Moment hierarchy for the spin-1 Heisenberg model on a 1/6-depleted simple cubic lattice, J = (1, 1, 0.3)

Spins 1 sit on an infinite simple cubic lattice with 1/6 of its sites removed. Its 3D cell has five sites (A1, A2, B1, B2, C), and B2(1,0,0) is B2 shifted by (1,0,0) cells. Each cell's twelve bonds form three symmetry classes:
class 1, J₁ = 1: A1–B2, A1–B2(1,0,0), A2–B1, A2–B1(−1,0,0) (making chains)
class 2, J₂ = 1: A1–C, A1–C(−1,0,0), A2–C(0,0,−1), A2–C(−1,0,−1) (making one-dimensional strands)
class 3, J₃ = 0.3: A1–B1, A1–B1(0,−1,0), A2–B2, A2–B2(0,1,0) (making chains)
H = Σ J Sᵢ·Sⱼ counts each bond once, with ħ = 1. Bound the ground-state energy per site, e.

Bounds and proved ranges are rounded outwards (lower ends down, upper ends up), and a tiny safety margin can shift even round values. Gaps and percentages come from the printed numbers.

Let c₁, c₂, c₃ be the means of ⟨S·S⟩ over each class. Then e = 0.8 c₁ + 0.8 c₂ + 0.24 c₃. Squares give a first bound. Their four-spin terms cancel by S×S = iS, and an unbonded pair is given its extreme S·S.
Let S be A1's spin, and L₁ the sum over B2, B2(1,0,0), L₂ the sum over C, C(−1,0,0) and L₃ the sum over B1, B1(0,−1,0). For U = −5.48 S − L₁ − L₂ − 0.28 L₃ + iS×(L₁ + L₂ + 0.28 L₃) and V = 5.48 + S·(L₁ + L₂ + 0.28 L₃),
  0 ≤ U†·U + V² = 90.0912 + 29.88 S·L₁ + 29.88 S·L₂ + 8.9712 S·L₃ + 3L₁² + 6L₁·L₂ + 1.68 L₁·L₃ + 3L₂² + 1.68 L₂·L₃ + 0.2352 L₃².
On average S·L₁ = 2c₁, S·L₂ = 2c₂, S·L₃ = 2c₃, L₁² ≤ 6, L₁·L₂ ≤ 4, L₁·L₃ ≤ 4, L₂² ≤ 6, L₂·L₃ ≤ 4 and L₃² ≤ 6, so 59.76 c₁ + 59.76 c₂ + 17.9424 c₃ ≥ −164.9424.
Multiplying by 0.01339 gives e ≥ −2.20858 + R, with the remainder R = −0.00019 c₁ − 0.00019 c₂ − 0.00025 c₃ (rounded away from zero). Since c₁ ≤ 1, c₂ ≤ 1 and c₃ ≤ 1, R ≥ −0.00063. So e ≥ −2.2093.

Any state bounds e from above. These repeat a unit along the given cell vectors, perhaps with commuting or disjoint gates on top, so that interval arithmetic can evaluate them on the infinite lattice.
optimized unit | repeated by | e ≤
five unentangled spins | (1,0,0) (0,1,0) (0,0,1) | −1.84 + 10⁻⁶
five spins with 12 commuting gates exp(−iθSᶻSᶻ), one a bond, in local axes | (1,0,0) (0,1,0) (0,0,1) | −2.0683
two 10-site clusters | (3,0,−1) (1,−1,0) (0,1,1) | −2.0242
one 10-site cluster joined by two 3-site and one 2-site gate | (1,0,−1) (1,−1,0) (0,1,1) | −2.0911

The matrix ⟨P†Q⟩ over any list of operators is positive semidefinite in every state. A ground state averaged over symmetries keeps its energy, so entries can be equated under translations and 8 point operations, and many vanish or coincide by spin symmetries and time reversal. Optimizing over the remaining entries, or moments, is a semidefinite program, whose dual certificate is verified in interval arithmetic. Lists are centred on A1, B1 and C, with 1 included, and reach is the sum of an operator's sites' distances from the centre, in bonds. For example, with A1, B2, C as sites 0 to 2, the matrix's real part, summed over components, includes
P \ Q | S₀ | S₁ | S₂ | iS₀×S₁ | iS₀×S₂
S₀ | 2 | c₁ | c₂ | −c₁ | −c₂
S₁ | c₁ | 2 | ⟨S₁·S₂⟩ | c₁ | 0
S₂ | c₂ | ⟨S₁·S₂⟩ | 2 | 0 | c₂
iS₀×S₁ | −c₁ | c₁ | 0 | 4 − c₁ − ⟨(S₀·S₁)²⟩ | 2⟨S₁·S₂⟩ − Re⟨(S₀·S₁)(S₀·S₂)⟩
iS₀×S₂ | −c₂ | 0 | c₂ | 2⟨S₁·S₂⟩ − Re⟨(S₀·S₁)(S₀·S₂)⟩ | 4 − c₂ − ⟨(S₀·S₂)²⟩

rung | operators added (how many at each centre) | moments | e ≥ | relative gap to −2.0911 | uncertified c₁, c₂, c₃ | seconds
1 | Sᵢ to reach 1 (7+5+5) | 15 | −3.6801 | 76% | −2.00, −2.00, −2.00 | <0.1
2 | Sᵢ to reach 2 (18+20+21) | 61 | −3.6801 | 76% | −2.00, −2.00, −2.00 | <0.1
3 | Sᵢ·Sⱼ on bonds to reach 3 (24+24+24) | 172 | −3.6801 | 76% | −2.00, −2.00, −2.00 | <0.1
4 | Sᵢ×Sⱼ on bonds to reach 3 (24+24+24) | 357 | −2.2364 | 6.9% | −1.29, −1.20, −1.01 | 0.2
5 | rank-2 SᵢSⱼ on bonds to reach 3 (24+24+24) | 357 | −2.2343 | 6.8% | −1.29, −1.20, −1.01 | 0.2
6 | products of spins two steps apart to reach 2 (78+63+66) | 1186 | −2.1443 | 2.5% | −1.24, −1.16, −0.94 | 1
7 | three-spin products to reach 2 (60+24+24) | 1310 | −2.1415 | 2.4% | −1.24, −1.15, −0.94 | 2
8 | Sᵢ to reach 3 (52+42+45); three-spin products to reach 4 (160+124+120) | 4354 | −2.1323 | 2.0% | −1.23, −1.15, −0.93 | 33
Rank 2 is the symmetric traceless part of the tensor product, and pairs two steps apart get all three products. Three-spin products live on connected triples, as Sᵢ(Sⱼ·Sₖ) and Sᵢ·(Sⱼ×Sₖ). The levels of a two-arm star require 2c₃ ≥ −3, but rungs 1, 2 and 3 have −4.00, −4.00 and −4.00. Rung 4 has −2.02.

Starting from rung 7's −2.1415, each group of operators is either dropped or extended by one shell, and the extensions' gains were used to choose rung 8:
operators | e ≥ if dropped | next reach (how many) | moments | e ≥ if extended
Sᵢ | −2.2176 | 3 (52+42+45) | 1652 | −2.1366
Sᵢ·Sⱼ on bonds | −2.1511 | 5 (72+64+68) | 1940 | −2.1412
Sᵢ×Sⱼ on bonds | −2.2265 | 5 (72+64+68) | 2554 | −2.1364
rank-2 SᵢSⱼ on bonds | −2.1415 | 5 (72+64+68) | 3184 | −2.1415
products of spins two steps apart | −2.1739 | not run | – | –
three-spin products | −2.1443 | 3 (132+104+104) | 2443 | −2.1338
Dropping Sᵢ×Sⱼ on bonds costs most, 0.085 or 169% of that rung's gap. Of the extensions that were run, that of three-spin products gains most, 0.0077 or 15% of that rung's gap.

Rung 8 raises the −2.2093 worked out above to −2.1323, with a separate certificate that isn't printed. So −2.1323 ≤ e ≤ −2.0911, which is 0.2511 to 0.2923 below the unentangled state's −1.84. Quantum Monte Carlo on 960 sites at temperature 1/20 gives an uncertified −2.1091 ± 0.0004, 56% of the way from the lower bound to the upper. Minimizing and maximizing a mean under rung 7 and e ≤ −2.0911 bounds it too.
symmetry-averaged mean | rung 8, uncertified | best trial state | proved range
c₁ | −1.232 | −1.223 | −1.336 to −1.091
c₂ | −1.153 | −1.142 | −1.222 to −1.026
c₃ | −0.932 | −0.829 | −1.145 to −0.607
S·S on A1–A2 (2 steps) | 0.823 | not run | 0.362 to 0.971
S·S on A1–A1(1,0,0) (2 steps) | 0.914 | not run | 0.668 to 0.998
S·S on A1–B1(1,0,0) (3 steps) | −0.865 | not run | −1.127 to −0.460
S·S on A1–B2(0,0,1) (3 steps) | −0.845 | not run | not run
S·S on A1–A1(0,0,1) (4 steps) | 0.831 | not run | not run

At other values of J₃, rung 7 and a state with commuting gates, its repeating unit and angles chosen afresh for each row, give these bounds, beside the rung's uncertified means:
J₃ | e ≥ | e ≤ | relative gap | c₁ | c₂ | c₃ | S·S on A1–A2
−0.3 | −2.1501 | −2.0592 | 4.4% | −1.25 | −1.17 | 0.89 | −0.87
−0.1 | −2.0106 | −1.9192 | 4.8% | −1.27 | −1.16 | 0.85 | −0.81
0.1 | −2.0018 | −1.9202 | 4.2% | −1.27 | −1.15 | −0.79 | 0.67
0.5 | −2.2985 | −2.2262 | 3.2% | −1.21 | −1.15 | −1.02 | 0.86
0.7 | −2.4663 | −2.3919 | 3.1% | −1.18 | −1.15 | −1.08 | 0.89
1.1 | −2.8236 | −2.7405 | 3.0% | −1.13 | −1.13 | −1.15 | 0.90